Weighted clusters for the spin-1/2 J–Q model on the square lattice, Q = 1

Spins 1/2 sit on the infinite square lattice. Its 2D cell has one site (A), and A(1,0) is A shifted by (1,0) cells. Each cell's two bonds are equivalent, with J = 1: A–A(1,0), A–A(0,1).
H = Σ J Sᵢ·Sⱼ − Q Σ R counts each bond once, with Q = 1 and ħ = 1. Each cell has a term R on the ring A–A(0,1)–A(1,1)–A(1,0). On a ring 1–2–3–4, R = Π₁₂Π₃₄ + Π₁₄Π₂₃, with the singlet projector Πᵢⱼ = 1/4 − Sᵢ·Sⱼ. Bound the ground-state energy per site, e.

Bounds are rounded outwards (lower ones down, upper ones up). Unless stated otherwise, gaps and percentages come from the printed numbers.

Let c be the mean of ⟨S·S⟩ over the bonds and r that of ⟨R⟩ over the rings. Then e = 2c − r. One bond has S·S = −3/4, 1/4 at total spin 0, 1, with levels −0.75, 0.25. R lies between 0 and 3/2. Term by term, e ≥ −2 × 0.75 − 1.5 = −3.0000.

Any state bounds e from above. These repeat a unit along the given cell vectors, perhaps with commuting or disjoint gates on top, so that interval arithmetic can evaluate them on the infinite lattice.
optimized unit | repeated by | e ≤
two unentangled spins | (1,1) (1,−1) | −1 + 10⁻⁶
one 16-site cluster | (4,0) (0,4) | −1.3560
one 16-site cluster joined by three 4-site gates | (4,0) (0,4) | −1.4281

For Anderson's cluster bound, spread one cell's total couplings, 2 for c and −1 for r, over the matching terms in a cluster, to make an operator W. Averaged over its symmetry copies, ⟨W⟩ = e in the ground state, so e ≥ λ for its lowest eigenvalue λ. The weights can be tuned, and other terms added with weights that cancel over equivalent places, since neither changes that average. These are six of 36 clusters tried with tuned weights, each the best trade-off of bound and simplicity in its size range, except IV, picked as a weaker contrast:
I, a square with two of its eight neighbours: A, A(1,0), A(1,1), A(0,1), A(−1,1), A(0,2)
II, a square with four of its eight neighbours: A, A(1,0), A(1,1), A(0,1), A(−1,0), A(1,2), A(−1,1), A(0,2)
III, A with its four neighbours and six further sites: A, A(−1,0), A(1,0), A(0,1), A(0,−1), A(−1,1), A(−1,−1), A(1,1), A(1,−1), A(0,2), A(0,−2)
IV, a bond with its six neighbours and four further sites: A, A(1,0), A(−1,0), A(2,0), A(−2,0), A(3,0), A(−3,0), A(4,0), A(0,1), A(0,−1), A(1,1), A(1,−1)
V, A with its four neighbours and eight further sites: A, A(1,0), A(−1,0), A(0,1), A(0,−1), A(1,1), A(1,−1), A(−1,1), A(−1,−1), A(2,0), A(−2,0), A(0,2), A(0,−2)
VI, a bond with its six neighbours and eight further sites: A, A(1,0), A(−1,0), A(2,0), A(0,1), A(0,−1), A(1,1), A(1,−1), A(−1,1), A(−1,−1), A(2,1), A(2,−1), A(0,2), A(0,−2), A(1,2), A(1,−2)

The table has certified lower bounds on e, with the number of free weights in brackets. The gap is from a row's best bound to the best trial state's energy, relative to 1.3031, that state's depth below the infinite-temperature energy −0.125.
cluster | sites | bonds | equal weights | tuned weights | added pair terms | added four-site terms | gap | seconds
I | 6 | 6 | −2.1976 | −1.6879 (2) | −1.6606 (5) | −1.6485 (10) | 17% | <0.1
II | 8 | 10 | −1.9723 | −1.6332 (5) | −1.6048 (12) | −1.5929 (74) | 13% | 0.4
III | 11 | 14 | −1.7023 | −1.5936 (4) | −1.5442 (12) | −1.5310 (115) | 7.9% | 12
IV | 12 | 13 | −2.1126 | −1.6364 (5) | −1.6005 (16) | −1.5695 (149) | 11% | 35
V | 13 | 16 | −1.6454 | −1.5680 (2) | −1.5309 (8) | −1.5254 (85) | 7.5% | 33
VI | 16 | 23 | −1.6938 | −1.5510 (9) | −1.5240 (29) | not run | 7.4% | 29
On VI, tuned weights close 54% of the gap from −1.6938 and added pair terms 10%. The 11 sites of III beat the 12 of IV by 0.0385.

Number the sites of VI from 1 to 16. Each row's terms share its weight evenly.
for | terms | equal weight | mean in a ground state of that W | tuned weight
c | 1–2 | 2/23 | −0.308 | 0.45
c | 1–3, 2–4 | 4/23 | −0.365 | 0.18
c | 1–5, 1–6, 2–7, 2–8 | 8/23 | −0.322 | 1.21
c | 3–9, 3–10, 4–11, 4–12 | 8/23 | −0.409 | −0.35
c | 5–7, 6–8 | 4/23 | −0.378 | 0.25
c | 5–9, 6–10, 7–11, 8–12 | 8/23 | −0.392 | 0.26
c | 5–13, 6–14, 7–15, 8–16 | 8/23 | −0.236 | 0.23
c | 13–15, 14–16 | 4/23 | −0.668 | −0.23
r | 1–5–7–2, 6–1–2–8 | −0.25 | 0.849 | −0.21
r | 2–7–11–4, 3–9–5–1, 8–2–4–12, 10–3–1–6 | −0.5 | 0.979 | −0.51
r | 5–13–15–7, 14–6–8–16 | −0.25 | 0.989 | −0.28
Equal weights let c be −0.668 on 13–15 but −0.236 on the equivalent 5–13. Tuning gives these two terms the weights −0.12 and 0.058, and both means become −0.345 in a mixture of the tuned W's lowest states. For total Sᶻ = 0, 1, 2, 3, 4, W's lowest levels are −1.5510, −1.5457, −1.5346, −1.4634, −1.3723, and no other sector goes below the least of them. With these rounded weights, interval Cholesky factorization proves W ≥ −1.5511, so e ≥ −1.5511. The table's −1.5510 comes from a separate certificate, with the weights tuned to seven decimals.

That optimum still tells apart operators that the lattice makes equivalent. Added terms equalize the sets (a), (b) and (c) in turn, each the best of up to four tried, using twelve of the 20 further free weights.
set | added terms | mean just before its turn | weight
(a) | S·S on 1–7, 1–8, 2–5, 2–6 | 0.180 | −0.244
(a) | S·S on 1–9, 1–10, 2–11, 2–12 | 0.181 | −0.188
(a) | S·S on 3–5, 3–6, 4–7, 4–8 | 0.202 | 0.007
(a) | S·S on 5–15, 6–16, 7–13, 8–14 | 0.202 | 0.195
(a) | S·S on 9–13, 10–14, 11–15, 12–16 | 0.230 | 0.23
(b) | S·S on 3–4 | −0.338 | −0.04
(b) | S·S on 5–14, 6–13, 7–16, 8–15 | −0.156 | 0.099
(b) | S·S on 9–11, 10–12 | −0.371 | −0.059
(c) | S·S on 1–11, 1–12, 2–9, 2–10 | −0.156 | −0.007
(c) | S·S on 1–15, 1–16, 2–13, 2–14 | −0.148 | 0.048
(c) | S·S on 3–7, 3–8, 4–5, 4–6 | −0.149 | −0.001
(c) | S·S on 3–13, 3–14, 4–15, 4–16 | −0.181 | −0.078
(c) | S·S on 5–8, 6–7 | −0.150 | 0.023
(c) | S·S on 5–10, 6–9, 7–12, 8–11 | −0.145 | 0.041
(c) | S·S on 9–15, 10–16, 11–13, 12–14 | −0.176 | −0.026
The eleven earlier weights are now 0.211, 0.234, 0.875, −0.391, 0.252, 0.453, 0.519, −0.153, −0.418, −0.381, −0.201. With this rounding, W ≥ −1.5248, so e ≥ −1.5248, a gain of 0.0263. With unrounded weights, the three steps bring 48%, 46% and 7% of the gain (101% in all, owing to rounding). The table's −1.5240 comes from a separate certificate, with all 29 free weights tuned to seven decimals.

The best lower bound is the table's entry for VI with added pair terms, whose certificate isn't printed. So −1.5240 ≤ e ≤ −1.4281, which is 0.4281 to 0.5240 below the unentangled state's −1. Diagonalizing 18 sites with periods (3,3) (3,−3) gives an uncertified −1.5069.
uncertified mean | optimum of cluster VI | best trial state | difference × coefficient in e
c | −0.3375 | −0.3253 | 0.0244
r | 0.8490 | 0.7776 | 0.0714
The last column adds up to 0.0958, which differs from cluster VI's gap of 0.0959 owing to rounding.

Retuning cluster V, without added terms, at other values of Q gives these bounds, beside its uncertified means:
Q | e ≥ | c | r
0.25 | −0.9166 | −0.35 | 0.85
0.5 | −1.1313 | −0.35 | 0.87
0.75 | −1.3489 | −0.35 | 0.87
1.25 | −1.7882 | −0.34 | 0.88
1.5 | −2.0090 | −0.34 | 0.88
2 | −2.4518 | −0.34 | 0.89
Used as a trial state at another Q, the original ground state has energy e + (−r)(Q − 1), which can't be below that row's bound. Since e ≤ −1.4281, Q = 2 gives r ≤ (−2.4518 + 1.4281)/(−1) ≤ 1.024 and Q = 0.25 gives r ≥ (−0.9166 + 1.4281)/0.75 ≥ 0.682.